Temple's inequality for the Bose–Hubbard model on a pentagon

The bonds ⟨ij⟩ are 1–2, 1–5, 2–3, 3–4, 4–5. N bosons have H = −Σ t(bᵢ†bⱼ + bⱼ†bᵢ) + Σ U nᵢ(nᵢ − 1)/2. Enclose the lowest eigenvalue E₀ for
  (a) N = 3; t = 1; U = 20
  (b) N = 3; t = 1; U = 4
  (c) N = 3; t = 1; U = −1

Bounds on energies and overlaps are rounded outwards (lower ones down, upper ones up). Percentages come from the rounded numbers as printed.

(a) Use the symmetric wavefunction ψ of the N positions, labelled by the sites' occupations. A hop from a site with n bosons then carries a factor n. No off-diagonal element is positive, so by Perron–Frobenius some ground state is nonnegative and has every symmetry. Up to the site permutations (1 2 3 4 5) and (1 2)(3 5), the amplitudes (with their weights) are ψ₁ on 30000 (5), ψ₂ on 21000 (30), ψ₃ on 20100 (30), ψ₄ on 11100 (30), ψ₅ on 11010 (30). The weight w counts the configurations that share an amplitude, times N!/Π nᵢ!. H is symmetric for the squared norm Σ wψ², and ⟨H⟩ = Σ wψ(Hψ)/Σ wψ². On the amplitudes, H acts as
  (Hψ)₁ = 60ψ₁ − 6ψ₂
  (Hψ)₂ = −ψ₁ + 18ψ₂ − ψ₃ − 2ψ₄
  (Hψ)₃ = −ψ₂ + 19ψ₃ − 2ψ₄ − 2ψ₅
  (Hψ)₄ = −2ψ₂ − 2ψ₃ − 2ψ₅
  (Hψ)₅ = −2ψ₃ − 2ψ₄ − 2ψ₅

Delete row and column 5. What is left maps (1, 1, 1, 5) to (54, 6, 8, −4), so none of its levels is below the smallest entry-by-entry ratio of the second vector to the first (Barta). By interlacing, the second level of these equations is at least β = −4/5. Then ⟨(H − E₀)(H − β)⟩ ≥ 0 gives E₀ ≥ ⟨H⟩ − σ²/(β − ⟨H⟩), for a state of variance σ² with ⟨H⟩ < β (Temple), while E₀ ≤ ⟨H⟩.

ψ = (0, 0, 1, 3, 4) has Hψ = (0, −7, 5, −10, −16), and
  ⟨ψ|ψ⟩ = 30 + 270 + 480 = 780
  ⟨ψ|Hψ⟩ = 150 − 900 − 1920 = −2670
  ⟨Hψ|Hψ⟩ = 1470 + 750 + 3000 + 7680 = 12900
So ⟨H⟩ = −2670/780 = −89/26 ≤ −3.4230 and σ² = 12900/780 − (2670/780)² ≈ 4.8210. In terms of the three sums, Temple's bound is (β⟨ψ|Hψ⟩ − ⟨Hψ|Hψ⟩)/(β⟨ψ|ψ⟩ − ⟨ψ|Hψ⟩), so E₀ ≥ [−(4/5)·(−2670) − 12900]/[−(4/5)·780 + 2670] = −1794/341 ≥ −5.2610.

ψ = (0, 1, 2, 9, 13) has Hψ = (−6, −2, −7, −32, −48), and
  ⟨ψ|ψ⟩ = 30 + 120 + 2430 + 5070 = 7650
  ⟨ψ|Hψ⟩ = −60 − 420 − 8640 − 18720 = −27840
  ⟨Hψ|Hψ⟩ = 180 + 120 + 1470 + 30720 + 69120 = 101610
So ⟨H⟩ = −27840/7650 = −928/255 ≤ −3.6392 and σ² = 101610/7650 − (27840/7650)² ≈ 0.0385. Then E₀ ≥ [−(4/5)·(−27840) − 101610]/[−(4/5)·7650 + 27840] ≥ −3.6528. This state's squared overlap with the ground state is at least (β − ⟨H⟩)/(β − E₀) (Eckart), and so by the lower bound at least 0.995.

Hence −3.6528 ≤ E₀ ≤ −3.6392, a gap of 0.37% of the trial energy's depth below the best unsymmetrized configuration (at 0). Numerically (uncertified) E₀ ≈ −3.6411, so the lower bound has 86% of the slack.

(b) Now
  (Hψ)₁ = 12ψ₁ − 6ψ₂
  (Hψ)₂ = −ψ₁ + 2ψ₂ − ψ₃ − 2ψ₄
  (Hψ)₃ = −ψ₂ + 3ψ₃ − 2ψ₄ − 2ψ₅
  (Hψ)₄ = −2ψ₂ − 2ψ₃ − 2ψ₅
  (Hψ)₅ = −2ψ₃ − 2ψ₄ − 2ψ₅

Delete row and column 5. What is left maps (2, 3, 2, 4) to (6, −6, −5, −10), so β = −5/2.

ψ = (0, 1, 2, 3, 4) has Hψ = (−6, −6, −9, −14, −18), and
  ⟨ψ|ψ⟩ = 30 + 120 + 270 + 480 = 900
  ⟨ψ|Hψ⟩ = −180 − 540 − 1260 − 2160 = −4140
  ⟨Hψ|Hψ⟩ = 180 + 1080 + 2430 + 5880 + 9720 = 19290
So ⟨H⟩ = −4140/900 = −23/5 = −4.6 and σ² = 19290/900 − (4140/900)² ≈ 0.2733. Then E₀ ≥ [−(5/2)·(−4140) − 19290]/[−(5/2)·900 + 4140] = −298/63 ≥ −4.7302.

ψ = (2, 5, 8, 12, 15) has Hψ = (−6, −24, −35, −56, −70), and
  ⟨ψ|ψ⟩ = 20 + 750 + 1920 + 4320 + 6750 = 13760
  ⟨ψ|Hψ⟩ = −60 − 3600 − 8400 − 20160 − 31500 = −63720
  ⟨Hψ|Hψ⟩ = 180 + 17280 + 36750 + 94080 + 147000 = 295290
So ⟨H⟩ = −63720/13760 = −1593/344 ≤ −4.6308 and σ² = 295290/13760 − (63720/13760)² ≈ 0.0156. Then E₀ ≥ [−(5/2)·(−63720) − 295290]/[−(5/2)·13760 + 63720] ≥ −4.6382. This state's squared overlap with the ground state is at least 0.996.

Hence −4.6382 ≤ E₀ ≤ −4.6308, a gap of 0.16% of the trial energy's depth below the best unsymmetrized configuration (at 0). Numerically E₀ ≈ −4.63231, so the lower bound has 80% of the slack.

(c) Now
  (Hψ)₁ = −3ψ₁ − 6ψ₂
  (Hψ)₂ = −ψ₁ − 3ψ₂ − ψ₃ − 2ψ₄
  (Hψ)₃ = −ψ₂ − 2ψ₃ − 2ψ₄ − 2ψ₅
  (Hψ)₄ = −2ψ₂ − 2ψ₃ − 2ψ₅
  (Hψ)₅ = −2ψ₃ − 2ψ₄ − 2ψ₅

Delete row and column 2. What is left maps (1, 4, 3, 4) to (−3, −22, −16, −22), so β = −11/2.

ψ = (4, 3, 2, 2, 2) has Hψ = (−30, −19, −15, −14, −12), and
  ⟨ψ|ψ⟩ = 80 + 270 + 120 + 120 + 120 = 710
  ⟨ψ|Hψ⟩ = −600 − 1710 − 900 − 840 − 720 = −4770
  ⟨Hψ|Hψ⟩ = 4500 + 10830 + 6750 + 5880 + 4320 = 32280
So ⟨H⟩ = −4770/710 = −477/71 ≤ −6.7183 and σ² = 32280/710 − (4770/710)² ≈ 0.3291. Then E₀ ≥ [−(11/2)·(−4770) − 32280]/[−(11/2)·710 + 4770] = −1209/173 ≥ −6.9885.

ψ = (16, 10, 8, 7, 6) has Hψ = (−108, −68, −52, −48, −42), and
  ⟨ψ|ψ⟩ = 1280 + 3000 + 1920 + 1470 + 1080 = 8750
  ⟨ψ|Hψ⟩ = −8640 − 20400 − 12480 − 10080 − 7560 = −59160
  ⟨Hψ|Hψ⟩ = 58320 + 138720 + 81120 + 69120 + 52920 = 400200
So ⟨H⟩ = −59160/8750 = −5916/875 ≤ −6.7611 and σ² = 400200/8750 − (59160/8750)² ≈ 0.0241. Then E₀ ≥ [−(11/2)·(−59160) − 400200]/[−(11/2)·8750 + 59160] ≥ −6.7803. This state's squared overlap with the ground state is at least 0.985.

Hence −6.7803 ≤ E₀ ≤ −6.7611, a gap of 0.51% of the trial energy's depth below the best unsymmetrized configuration (at −3). Numerically E₀ ≈ −6.7646, so the lower bound has 82% of the slack.